Searching for the best lower bound from a fixed number of operators: 4 electrons in 6 orbitals of Sc(OH)H₂

Sc(OH)H₂, trigonal planar at the metal. Its heavy atoms lie in the xy plane. Bond lengths in Å: Sc–H4, Sc–H5 1.78. We keep 4 electrons in 6 delocalized RHF/def2-SVP orbitals, named by their main parts, and freeze the other 28. Filled in the mean field: 1 = σ(Sc–H4) + σ(Sc–H5), 2 = σ(Sc–H4) − σ(Sc–H5). Empty: 3 = sd(Sc), 4 = dxy(Sc), 5 = d(Sc), 6 = σ*(H4–Sc–H5).

Let a_p and b_p remove an up and a down electron from orbital p, and E_pq = a_p†a_q + b_p†b_q. Then H = Σ h_pq E_pq + ½ Σ (pq|rs) (E_pq E_rs − δ_qr E_ps) is defined by these rounded integrals, with h_pq = h_qp and (pq|rs) = (qp|rs) = (rs|pq). Any others are set to zero. That can drop small repulsion integrals. With that and the rounding, this H is only a model of the active space. Energies are in millihartree.
h11 = −1341, h22 = −1326, h33 = −1008, h44 = −1040, h55 = −1021, h66 = −773, h13 = 69, h15 = −3, h16 = −73, h34 = 3, h35 = −11, h36 = −114, h45 = −8, h46 = −1, h56 = −35
(11|11) = 354, (11|22) = 362, (11|33) = 272, (11|44) = 296, (11|55) = 315, (11|66) = 299, (22|22) = 372, (22|33) = 275, (22|44) = 302, (22|55) = 321, (22|66) = 304, (33|33) = 393, (33|44) = 430, (33|55) = 409, (33|66) = 323, (44|44) = 551, (44|55) = 509, (44|66) = 370, (55|55) = 544, (55|66) = 371, (66|66) = 322
(12|12) = 168, (13|13) = 10, (15|15) = 21, (16|16) = 39, (25|25) = 10, (26|26) = 41, (34|34) = 16, (35|35) = 13, (36|36) = 56, (45|45) = 19, (56|56) = 21
(11|13) = −30, (11|16) = 44, (11|36) = 23, (11|56) = 17, (22|13) = −32, (22|15) = 10, (22|16) = 49, (22|36) = 24, (22|56) = 16, (33|13) = −19, (33|15) = −29, (33|16) = −23, (33|36) = 92, (44|13) = −27, (44|15) = −35, (44|16) = −32, (44|36) = 120, (44|56) = −21, (55|13) = −34, (55|15) = −40, (55|16) = −26, (55|36) = 112, (55|56) = −15, (66|13) = −28, (66|15) = −13, (66|16) = 8, (66|36) = 62
(12|23) = −23, (12|25) = 24, (12|26) = 70, (13|36) = −11, (15|16) = 17, (15|36) = −19, (16|36) = −21, (16|56) = 10, (23|26) = −12, (25|26) = 14, (35|56) = 8

E₀ is the lowest energy of this finite-basis H for 4 electrons with total spin 0. ⟨H⟩ is linear in the moments γ_pq = ⟨E_pq⟩ and Γ(pq|rs) = ⟨E_pq E_rs⟩ − δ_qr γ_ps, the spin-free one- and two-electron reduced density matrices (RDMs). As H is real, we can take the state to be real, with γ_pq = γ_qp and Γ(pq|rs) = Γ(rs|pq) = Γ(qp|sr). Minimizing ⟨H⟩ over all values of the moments that meet a chosen set of necessary conditions is a semidefinite program, and gives a lower bound (the variational 2-RDM method, or bootstrap).

Our operators are the excitations E_pq, the triplet excitations M_pq = √6 b_p†a_q, the singlet pairs S_pq = b_q a_p + b_p a_q, the triplet pairs T_pq = √6 a_q a_p, the hole pairs S† and T†, and c_p = √2 a_p and c†. The square roots only clear fractions. Averaging a state over all directions of its spin leaves γ and Γ unchanged, so we always do so, for trial states too. Then γ and Γ determine the averages of our operators' products. Normal ordering gives
⟨S_pq†S_rs⟩ = Γ(pr|qs) + Γ(ps|qr)

The N-representability conditions that we impose are:
- Sum rules, two for the number of electrons and one for the total spin: Σ γ_pp = 4, Σ_r Γ(pq|rr) = 3γ_pq and Σ_r Γ(pr|rq) = 0.
- Box bounds: 0 ≤ γ_pp ≤ 2, 0 ≤ Γ(pp|qq) ≤ 4, and any other γ is within ±1 and Γ within ±2.
- ⟨A†A⟩ ≥ 0 for each single operator A above.
- The square O†O has ⟨O†O⟩ ≥ 0 for every real combination O of the operators in a chosen basis, so that their moment matrix ⟨A†B⟩ is positive semidefinite. It has a block for each type of operator, and the constant 1 counts as type E. Complete blocks give the P (S, T), Q (S†, T†) and G (E, M) conditions.

This H is small enough to diagonalize, so we do that first. To make a trial state, we take the main kets of the exact lowest state, and optimize and round their amplitudes. This trial state, which we don't normalize, gives an upper bound. In its kets, pq creates the singlet pair a_p†b_q† + a_q†b_p†, and pp creates a_p†b_p†.
ψ = 1000|11 22⟩ − 35|11 66⟩ − 29|22 66⟩ − 19|22 55⟩ + 15|11 36⟩ − 15|22 56⟩ − 14|22 33⟩ − 12|11 56⟩ + 12|15 22⟩ − 7|11 55⟩ + 7|13 22⟩ + 6|11 33⟩ − 6|16 22⟩ + 2|16 33⟩ + |16 55⟩ − |22 36⟩
Its energy is U ≈ −3500.563, and its correlation energy, counted from its first ket, is 4.6. The orbitals hold 2.00, 2.00, 0.00, 0.00, 0.00 and 0.01 electrons, each rounded separately. By the gap we mean U minus the lower bound, and by a gain or loss a rise or fall of the lower bound. We also solve with complete blocks beforehand, and use that bound and E₀ to judge our progress and decide when to stop.

We start with these operators in the basis:
Complete blocks: E, M, S†, T†
The bound is then −3501.656.

We may add 7 operators, and want the smallest gap. We first choose them greedily. At each step we look for single operators or small groups that would rule out the current minimizer, and shortlist them, mainly by cheap estimates that use ψ. We try each candidate by solving again, and keep the one that raises the bound most per operator. Those that we show or work through are picked afterwards: the winner, and a sample that favours large gains and violations. Choices are made before rounding, and ties or very near ties are broken arbitrarily. Gains, losses and computed bounds follow from the rounded gaps, so a very small gain or loss shows as zero. Moments, matrix entries, weights and other diagnostics are each rounded from unrounded values, so they can disagree in the last digits, or show as zero when small. Numbers are computed in floating point unless they are called proved. Proved bounds are rounded outwards, and the windows between them come from the printed numbers, as do percentages. By the minimizer we mean the optimal moments, taken near their analytic centre if they aren't unique.

The dual solution is a certificate: it writes ⟨H⟩ as the bound plus nonnegative terms, such as weighted squares. A term's slack is its value in ψ, so the slacks add up to the gap and show where the bound, or ψ, falls short. In a tight certificate, an operator's square can therefore have a large weight only if the operator nearly annihilates ψ. A certificate's split into squares isn't unique, so squares that we quote in different places can come from different splits. If a square averages to −v at the minimizer, forcing it up to zero should raise the bound by about kv²/2, where k is its stiffness. A new operator often gains more than that, since it allows other squares too. One extra solve gives the stiffness of every square: 1/k = gᵀ(∇²Φ)⁻¹g, where g is the gradient of that average with respect to the independent moments, and Φ = −μ Σ log det is the interior-point solver's barrier, summed over the blocks and scalar inequalities, at the central path's point with μ = gap/200.

Step 1. The gap is 1.093. We try 12 candidates, and show 6.
Terms with most slack, taking at most one from each block: the square of E66 + 0.83 E22 + 0.63 E11 − 2.91 + … with weight 113 has 0.45; the square of S11† + 0.62 S22† + 0.35 S16† − 0.17 S13† + … with weight 102 has 0.13; the square of M11 + 0.6 M36 + 0.59 M15 + 0.54 M44 + … with weight 14 has 0.10.
The off-diagonal moments that lower the minimizer's energy most, relative to ψ, are Γ(16|22) = −0.031 (−0.024 in ψ; coefficient 98 in ⟨H⟩, counting every term with this moment), Γ(16|16) = −0.074 (−0.058 in ψ; coefficient 39 in ⟨H⟩) and Γ(26|26) = −0.082 (−0.070 in ψ; coefficient 41 in ⟨H⟩).
add | lowest eigenvector of the enlarged matrix | eigenvalue −v | eigenvector's square in ψ | k | kv²/2 | gain
S11, S33 | S33 + 0.03 S11 | −0.0030 | 0.00090 | 4000 | 0.018 | 0.008
S11, S33, S55, S66 | 0.7 S33 + 0.6 S55 + 0.5 S66 + 0.05 S11 | −0.014 | 0.0025 | 1700 | 0.17 | 0.149
S33, S44 | 0.7 S33 + 0.7 S44 | −0.0062 | 0.00048 | 2600 | 0.050 | 0.035
S33, S44, S55 | 0.6 S44 + 0.6 S33 + 0.5 S55 | −0.0091 | 0.0013 | 2500 | 0.10 | 0.078
T34, T46 | 0.7 T34 − 0.7 T46 | −0.0034 | 0 | 10000 | 0.058 | 0.067
T35, T36 | 0.9 T35 − 0.4 T36 | −0.0015 | <0.00001 | 14000 | 0.016 | 0.028
We keep S11, S33, S55 and S66.

Step 2. The gap is 0.944. We try 16 candidates, and show 9.
The minimizer has Γ(13|13) = −0.051 (−0.028 in ψ; coefficient 10 in ⟨H⟩) and Γ(16|16) = −0.070 (−0.058 in ψ; coefficient 39 in ⟨H⟩). For A = S34, B = S33, C = S66 and D = S11,
⟨A†A⟩ = Γ(33|44) + Γ(34|43) = 0
⟨A†B⟩ = 2Γ(33|34) = −0.00004, ⟨B†B⟩ = 2Γ(33|33) = 0.00401
⟨A†C⟩ = 2Γ(36|46) = −0.00051, ⟨B†C⟩ = 2Γ(36|36) = 0.00157, ⟨C†C⟩ = 2Γ(66|66) = 0.0079
⟨A†D⟩ = 2Γ(13|14) = 0.0002, ⟨B†D⟩ = 2Γ(13|13) = −0.1027, ⟨C†D⟩ = 2Γ(16|16) = −0.1397, ⟨D†D⟩ = 2Γ(11|11) = 3.98
So O = A + 0.7B + 0.6C + 0.04D has ⟨O†O⟩ = −0.00061, against 0.0018 in ψ.
Adding S34 would give the enlarged matrix the lowest eigenvalue −0.00034, whose eigenvector's square has stiffness 2500, which suggests a gain of less than 0.001. It gains 0.000.
Other candidates:
add | eigenvector | −v | in ψ | k | kv²/2 | gain
S16 | 0.7 S55 − 0.5 S16 − 0.5 S33 − 0.06 S66 | −0.00048 | 0.0010 | 9900 | 0.001 | 0.002
S22 | 0.9 S66 + 0.4 S55 − 0.2 S33 + 0.04 S22 + … | −0.0048 | 0.00037 | 6200 | 0.071 | 0.129
S35 | 0.7 S33 + 0.5 S35 + 0.5 S66 − 0.3 S55 + … | −0.00063 | 0.00076 | 4500 | 0.001 | 0.002
S36 | 0.6 S33 + 0.5 S66 + 0.5 S36 + 0.4 S55 + … | −0.0013 | 0.0011 | 10000 | 0.008 | 0.015
S44 | 0.7 S44 + 0.6 S33 + 0.4 S55 + 0.2 S66 + … | −0.0079 | 0.00055 | 2100 | 0.066 | 0.062
S56 | 0.7 S56 + 0.6 S33 + 0.3 S66 − 0.08 S55 + … | −0.0024 | 0.0013 | 3300 | 0.010 | 0.009
T34, T46 | 0.7 T34 − 0.7 T46 | −0.0037 | 0 | 11000 | 0.075 | 0.067
T45, T46 | 0.7 T45 − 0.7 T46 | −0.0018 | 0 | 8300 | 0.013 | 0.017
We keep S22. To see why S66 and S22 go together, note that S66|11 66⟩ = S22|11 22⟩. These kets have amplitudes −35 and 1000 in ψ, so they cancel in S66 + 0.035 S22. Its square averages to 0.0034 in ψ, against 0.0082 for S66 alone. The new certificate has S22 in the square of S66 + 0.16 S55 + 0.04 S22 + 0.04 S11 + …, with weight 62, and its cross terms with S22 supply 10 of the coefficient 41 of Γ(26|26) in ⟨H⟩.

Step 3. The gap is 0.815. We try 16 candidates, and show 8.
Terms with most slack: the square of E66 + 0.93 E22 + 0.7 E11 − 3.24 + … with weight 107 has 0.35; the square of M66 + 0.28 M16 + 0.22 M15 + 0.16 M56 + … with weight 42 has 0.09.
Off the diagonal, the energy is lowered most by Γ(13|22) = 0.037 (0.028 in ψ; coefficient −64 in ⟨H⟩), Γ(16|22) = −0.030 (−0.024 in ψ; coefficient 98 in ⟨H⟩) and Γ(23|26) = 0.051 (0.030 in ψ; coefficient −24 in ⟨H⟩).
The minimizer has Γ(35|35) = 0.0009 (0.0005 in ψ; coefficient 13 in ⟨H⟩) and Γ(23|23) = 0.026 (0.012 in ψ; coefficient 0 in ⟨H⟩). For A = S55, B = S33, C = S16 and D = S22,
⟨A†A⟩ = 2Γ(55|55) = 0.00222
⟨A†B⟩ = 2Γ(35|35) = 0.00185, ⟨B†B⟩ = 2Γ(33|33) = 0.00291
⟨A†C⟩ = 2Γ(15|65) = 0.00108, ⟨B†C⟩ = 2Γ(13|63) = −0.00010, ⟨C†C⟩ = Γ(11|66) + Γ(16|61) = 0.0019
⟨A†D⟩ = 2Γ(25|25) = −0.024, ⟨B†D⟩ = 2Γ(23|23) = 0.052, ⟨C†D⟩ = 2Γ(12|62) = −0.002, ⟨D†D⟩ = 2Γ(22|22) = 3.98
So O = A − 0.9B − 0.5C + 0.02D has ⟨O†O⟩ = −0.00065, against 0.0012 in ψ.
Adding S16 would give eigenvalue −0.00038 and stiffness 7700, so we expect 0.001. It gains 0.002.
Other candidates:
add | eigenvector | −v | in ψ | k | kv²/2 | gain
S13 | 0.8 S33 + 0.5 S13 + 0.3 S66 + 0.2 S55 + … | −0.0014 | 0.00044 | 11000 | 0.011 | 0.016
S36 | 0.7 S36 + 0.5 S33 − 0.5 S66 − 0.04 S22 + … | −0.0045 | 0.00077 | 12000 | 0.12 | 0.174
S44 | 0.7 S44 + 0.6 S33 + 0.4 S55 + 0.1 S66 + … | −0.0063 | 0.00032 | 3000 | 0.060 | 0.055
S45 | 0.7 S45 + 0.5 S55 + 0.4 S33 + 0.2 S66 + … | −0.00025 | 0.00026 | 3000 | <0.001 | 0.001
S46 | 0.5 S66 − 0.5 S55 + 0.5 S46 − 0.4 S33 + … | −0.00019 | 0.00019 | 8400 | <0.001 | 0.001
S56 | 0.8 S56 + 0.6 S66 + 0.07 S33 + 0.04 S55 + … | −0.0037 | 0.00017 | 25000 | 0.17 | 0.227
T34, T46 | 0.7 T34 − 0.7 T46 | −0.0026 | 0 | 12000 | 0.041 | 0.040
We keep S56, which takes a singlet pair from d(Sc) and σ*(H4–Sc–H5). Since S56 takes an electron from the nearly empty d(Sc), it nearly annihilates ψ, and its square averages to only 0.0015 there. The new certificate has S56 in the square of S66 + 0.86 S56 + 0.13 S55 + 0.05 S22 + …, with weight 71, and its cross terms with S56 supply 12 of the coefficient 28 of Γ(25|26) in ⟨H⟩.

With 6 operators added, the bound is −3501.151 and the gap is 0.588. We stop here, because the gap is already small enough. From now on we allow only 6 operators, instead of 7.

Later choices can make earlier ones redundant, so we next try swaps. We take out each of the added operators in turn, try up to 20 likely others in its place, and list the best of them. For up to seven rounds we make the best swap, unless it gains very little. After the first round, a table may show only the best swap and a random sample of the others.

Swap 1. The gap is 0.588.
Terms with most slack: the square of E66 + 0.9 E22 − 0.6 E63 − 2.98 + … with weight 93 has 0.19; the square of M66 + 0.4 M56 + 0.25 M55 + 0.22 M65 + … with weight 64 has 0.11.
take out | gap without it | put in | gap then
S11 | 1.075 | S44 | 1.005
S22 | 0.935 | S44 | 0.873
S33 | 0.626 | S36 | 0.408
S55 | 0.786 | S36 | 0.456
S56 | 0.815 | S36 | 0.641
S66 | 1.003 | S44 | 0.943
Without S33, the minimizer has Γ(23|26) = 0.054 (0.030 in ψ; coefficient −24 in ⟨H⟩), Γ(36|63) = −0.0022 (0.0004 in ψ; coefficient 56 in ⟨H⟩), Γ(36|66) = −0.0003 (−0.0010 in ψ; coefficient 124 in ⟨H⟩), Γ(22|22) = 1.99, Γ(26|26) = −0.074, Γ(33|66) = 0.0045 and Γ(66|66) = 0.0048. For O = S36 − 0.5 S66 − 0.05 S22,
⟨O†O⟩ = [Γ(33|66) + Γ(36|63)] + 0.5Γ(66|66) + 0.005Γ(22|22) − 2Γ(36|66) − 0.2Γ(23|26) + 0.1Γ(26|26) = 0.0023 + 0.0024 + 0.0100 + 0.0006 − 0.0108 − 0.0074 = −0.0029, against 0.0020 in ψ.
We swap S33 for S36.

Swap 2. The gap is 0.408.
take out | gap without it | put in | gap then
S11 | 1.078 | S15 | 1.036
S22 | 1.036 | S33 | 0.920
S36 | 0.626 | S33 | 0.588
S55 | 0.558 | S33 | 0.456
S56 | 0.749 | S33 | 0.641
S66 | 1.078 | S33 | 0.972
These swaps would gain very little, if anything, so we stop.

A greedy search favours the blocks that it has already opened. So for each block that lacks more than 6 operators at the start, we also try filling it first, and using the others only once it stops gaining. In both stages we undo any last steps that gain little per operator. These are the operators picked, with the gap after each:
Block S first: we end with the same operators as the greedy search.
Block T first: T34 and T46 → 1.026; T35, T36 and T56 → 0.927; T45 → 0.849.
We also try a beam search, with a tighter shortlist. It extends each basis by only its most promising candidates, and keeps the best four such bases of each size, counting those with equal gaps as one. It ends with the same operators as the greedy search.

We can also work downwards, by completing blocks and then repeatedly dropping the new operators that the certificate needs least, until few enough are left:
blocks completed | new operators | gap with them all | left after pruning | gap
S | 21 | 0.189 | S11, S22, S33, S36, S56, S66 | 0.456
all | 48 | 0.165 | S11, S22, S33, S36, S56, S66 | 0.456
We also try completing block T, but even that doesn't beat the greedy choice, so we don't prune it.

The best choice that we kept is S11, S22, S36, S55, S56 and S66, with a gap of 0.408 against the greedy 0.588. It has 5 operators in common with the greedy choice.

Completing every block, which gives all of P, Q and G, would leave a gap of 0.165. Adding the T1 and T2 conditions as well, ⟨O†O + OO†⟩ ≥ 0 for every cubic O, would leave 0.018.

The sum-of-squares certificate for the conditions that we chose, rounded to rational numbers and verified in exact arithmetic, proves E₀ ≥ −3500.971. These are some of its main squares:
weight | operator | slack
125 | S66 + 0.54 S56 − 0.46 S36 + 0.15 S55 + … | 0.012
117 | M66 + 0.41 M11 + 0.38 M55 + 0.28 M44 + … | 0.043
81 | S22† + 0.51 S11† + 0.43 S16† + 0.14 S15† + … | 0.033
47 | E22 + 0.86 E33 − 0.81 E63 − 3.33 + … | 0.117
42 | M13 + 0.73 M16 + 0.23 M63 + 0.09 M53 + … | 0.043
32 | S11† + 0.28 S16† + 0.16 S15† − 0.04 S13† + … | 0.019
Since S66 takes an electron from the nearly empty σ*(H4–Sc–H5), it nearly annihilates ψ, and its square averages to only 0.0082 there.

With the trial state, we have proved −3500.971 ≤ E₀ ≤ −3500.562, a window of 0.409, or 8.9% of ψ's correlation energy. Our earlier diagonalization gave E₀ ≈ −3500.580, so the lower bound is off by 0.391 and the upper by 0.018.